Two unequal rooms joined by two doors

The hard box 0 < x < 10, 0 < y < 5 has a thin hard wall at x = 7, open for 0 < y < 1 and 3 < y < 5. Bound the lowest levels of the continuum −∇².

Bounds, including those on the lowest level's shift, are rounded outwards (lower ones down, upper ones up). Gaps, percentages and the shift come from the printed numbers.

Without the wall, the first levels are π²/20 = 0.4935 and 2π²/25 = 0.7896. With the doors shut, the first is 74π²/1225 = 0.5962047. At energy E, the mode sin qy with q = mπ/5 has κ = √(q² − E), and with unit value at the wall and zero at both ends, its slope drops there by D = κ(coth 7κ + coth 3κ).

Weinstein's method lowers the levels by relaxing ψ = 0 on the wall to the single condition ∫gψ dy = 0. Take g = 4 on (1, 1.25), 5 on (1.25, 2.75) and 12 on (2.75, 3), so that G = ∫g sin qy dy = [4 cos(q) + cos(5q/4) + 7 cos(11q/4) − 12 cos(3q)]/q. At E = 0.588:

m | κ | D | G | G²/D ≤
1 | 0.439563i | −6.676 | 10.4347 | −16.30
2 | 0.9956 | 1.996 | 3.411 | 5.83
3 | 1.722 | 3.444 | −4.495 | 5.87
4 | 2.3934 | 4.787 | −0.908 | 0.18
5 | 3.0466 | 6.093 | 0.746 | 0.10
6 | 3.691 | 7.382 | −2.933 | 1.17
7 | 4.331 | 8.662 | −0.909 | 0.10
8 | 4.9677 | 9.935 | 2.807 | 0.80
9 | 5.603 | 11.21 | 0.130 | 0.01
10 | 6.236 | 12.47 | −1.273 | 0.13

The later terms add at most 1.37, for a total of at most −0.74. A negative total means that the constraint removes the one level below E, so λ₁ ≥ 0.588. From above, let ψ solve −∇²ψ = Eψ in each room. Across the doors it is piecewise linear, with 0 at the ends and 1 at 0.5, 6 at 3.5 and 5 at 4. Its transform is F = [4 sin(q/2) − 2 sin(q) − 12 sin(3q) + 14 sin(7q/2) + 3 sin(4q)]/q². At E = 0.591:

m | κ | D | F | F²D ≤
1 | 0.4429626i | −10.727 | 4.4009 | −207.7
2 | 0.9941 | 1.993 | −5.487 | 60.1
3 | 1.721 | 3.442 | 4.381 | 66.1
4 | 2.393 | 4.786 | −0.367 | 0.7
5 | 3.046 | 6.092 | −1.013 | 6.3
6 | 3.6907 | 7.381 | 1.856 | 25.5
7 | 4.3305 | 8.661 | −0.023 | 0.1
8 | 4.9674 | 9.935 | −0.525 | 2.8
9 | 5.602 | 11.20 | 0.731 | 6.0
11 | 6.869 | 13.74 | −0.490 | 3.3

The modes that the table skips have F = 0. The later terms add at most 5.4, for a total of at most −31.4. This has the sign of ∫|∇ψ|² − Eψ², so λ₁ ≤ 0.591. With several functions of each kind the sums become matrices, whose negative eigenvalues count the levels. The first row below starts afresh, with a constant g on each piece of wall and a single hat function in each door, and later rows subdivide these, most finely near the wall's tips.

functions g, ψ | λ₁ | λ₂ | λ₃ | λ₄ | λ₁'s gap/shift | time
1, 2 | 0.5863 to 0.5915 | 1.125 to 1.174 | 1.353 to 1.421 | 1.728 to 1.767 | 71% | 0.2 s
6, 5 | 0.58850 to 0.58944 | 1.152 to 1.160 | 1.387 to 1.398 | 1.761 to 1.764 | 13% | 0.2 s
10, 11 | 0.58879 to 0.58904 | 1.154 to 1.157 | 1.390 to 1.394 | 1.762 to 1.763 | 3.4% | 0.3 s
20, 25 | 0.588895 to 0.588917 | 1.155 to 1.156 | 1.391 to 1.393 | 1.762 to 1.763 | 0.30% | 0.4 s

The shift of λ₁ from the shut room is 0.007287 to 0.007310, and the table divides by the first. That is 7.1% of what removing the wall would give, with 60% of it open.